Local energies of the spin-(1, ½) Ising asymmetric sawtooth chain with single-ion anisotropy and a field along x

Each cell n ∈ ℤ has spins aₙ and bₙ of lengths 1 and ½ (ħ = 1), and

H = Σₙ [aᶻₙbᶻₙ − bᶻₙaᶻₙ₊₁ + 0.25 aᶻₙaᶻₙ₊₁ + 2 (aᶻₙ)² − 0.75 (aˣₙ + bˣₙ)].

Bound the ground-state energy per cell, e, by Barta's inequality with Jastrow functions.

Bounds are rounded outwards (lower ones down, upper ones and ⟨H⟩ up). Gaps come from the printed bounds.

No off-diagonal element in the z basis is positive. The ground state is then nonnegative, so for any ψ > 0, e is an average of the local energy Hψ/ψ per cell over configurations, and at least its minimum. For spins of length s and z component m, put ψ = φ Π √binomial(2s, s + m). A step from m to m ± 1 then contributes s ∓ m in place of a square root. A pattern lists the sites in the order a₁, b₁, a₂, … and repeats. In patterns, +, 0 and − are m = 1, 0 and −1.

For φ = 1 the local energy is 1.125 on +↑, −1.125 on 0↑, −0.125 on +↑0↑, 0.375 on +↑0↓, −0.625 on +↓0↑ and −0.375 on +↓−↑, and a search of all patterns finds nothing lower than −1.125.

For φ = Πₙ u^((aᶻₙ)²), lowering aᶻₙ multiplies φ by u^(−2aᶻₙ + 1); lowering bᶻₙ, by 1 (with the values before the move).

pattern | local energy | at u = 5/8
+↑ | 1.875 − 0.75u⁻¹ | 0.6750
0↑ | −0.375 − 0.75u | −0.84375
+↑0↑ | 0.625 − 0.375(u⁻¹ + u) | −0.2094
+↑0↓ | 1.125 − 0.375(u⁻¹ + u) | 0.2906
+↓0↑ | 0.125 − 0.375(u⁻¹ + u) | −0.7094
+↓−↑ | 0.375 − 0.75u⁻¹ | −0.8250

Each piece of the local energy depends on at most three consecutive spins, so a configuration is a path through overlapping words, and the lowest is a cycle. The table shows a few, including the lowest from a search of them all, the pattern 0↑, so e ≥ −0.84375.

For φ = Πₙ u^((aᶻₙ)²) v^(2 aᶻₙbᶻₙ) w^(2 bᶻₙaᶻₙ₊₁), lowering aᶻₙ multiplies φ by u^(−2aᶻₙ + 1) v^(−2bᶻₙ) w^(−2bᶻₙ₋₁); lowering bᶻₙ, by v^(−2aᶻₙ) w^(−2aᶻₙ₊₁).

pattern | local energy | at u = 5/12, v = 5/6, w = 6/5
+↑ | 2.25 − 0.75u⁻¹v⁻¹w⁻¹ − 0.375v⁻²w⁻² | 0.0750
+↓ | 2.25 − 0.75u⁻¹vw − 0.375v²w² | 0.0750
0↑ | −0.375 − 0.375(uv⁻¹w⁻¹ + uvw) | −0.6875
+↑+↓ | 2.25 − 0.375(u⁻¹v⁻¹w + u⁻¹vw⁻¹) − 0.1875(v⁻²w⁻² + v²w²) | −0.0460
+↑−↓ | 2.75 − 0.75u⁻¹v⁻¹w − 0.375v⁻²w² | −0.6196
+↓−↑ | 0.75 − 0.75u⁻¹vw⁻¹ − 0.375v²w⁻² | −0.6808
0↑0↓ | −0.375 − 0.375(uv⁻¹w + uvw⁻¹) | −0.70851

With words of three spins, the search finds no cycle below the pattern 0↑0↓, so e ≥ −0.7086.

A matrix-product state of bond dimension 8 gives e ≤ −0.64434. Each row below optimizes one factor for every product of z components of its type and of even degree. Distances count places in the order above. The factors printed above were simplified, so a row of the same type can do better. A gap is the distance to −0.64434 as a fraction of that bound's depth below the infinite-temperature energy of 4/3.

products | factors | e ≥ | gap | some lowest patterns | ⟨H⟩ in ψ | time
one site | 1 | −0.839 | 9.8% | 0↑, +↓−↑ | −0.493 | 0.01 s
pairs, distance ≤ 1 | 3 | −0.702 | 2.9% | +↑−↓, +↓−↑, 0↑0↓ | −0.6370 | 0.01 s
pairs, distance ≤ 2 | 5 | −0.658 | 0.69% | 0↑, 0↓, +↑+↓ | −0.64365 | 0.04 s
pairs, distance ≤ 3 | 7 | −0.658 | 0.69% | 0↑, 0↓, +↑+↓ | −0.64372 | 0.03 s
pairs, distance ≤ 4 | 9 | −0.656 | 0.59% | 0↑, 0↓, +↓−↑ | −0.64380 | 0.1 s
pairs, distance ≤ 5 | 11 | −0.656 | 0.59% | 0↑, 0↓, +↓−↑ | not computed | 0.5 s
degree ≤ 4, distance ≤ 2 | 9 | −0.6469 | 0.13% | 0↑, 0↓, +↓0↑ | −0.64429 | 0.05 s
degree ≤ 4, distance ≤ 3 | 19 | −0.6456 | 0.064% | 0↑, 0↓, +↑0↑ | −0.64434 | 0.2 s

So local energies and that state give −0.6456 ≤ e ≤ −0.64434. The lower bound comes from the optimized factors of the row “degree ≤ 4, distance ≤ 3”, by a separate certificate that is not printed. For comparison, locally translation-invariant density matrices on five spins give e ≥ −0.64463 (0.2 s), a gap of 0.00029, which is 4.3 times narrower than the 0.00126 of local energies. Altogether, with those density matrices, −0.64463 ≤ e ≤ −0.64434.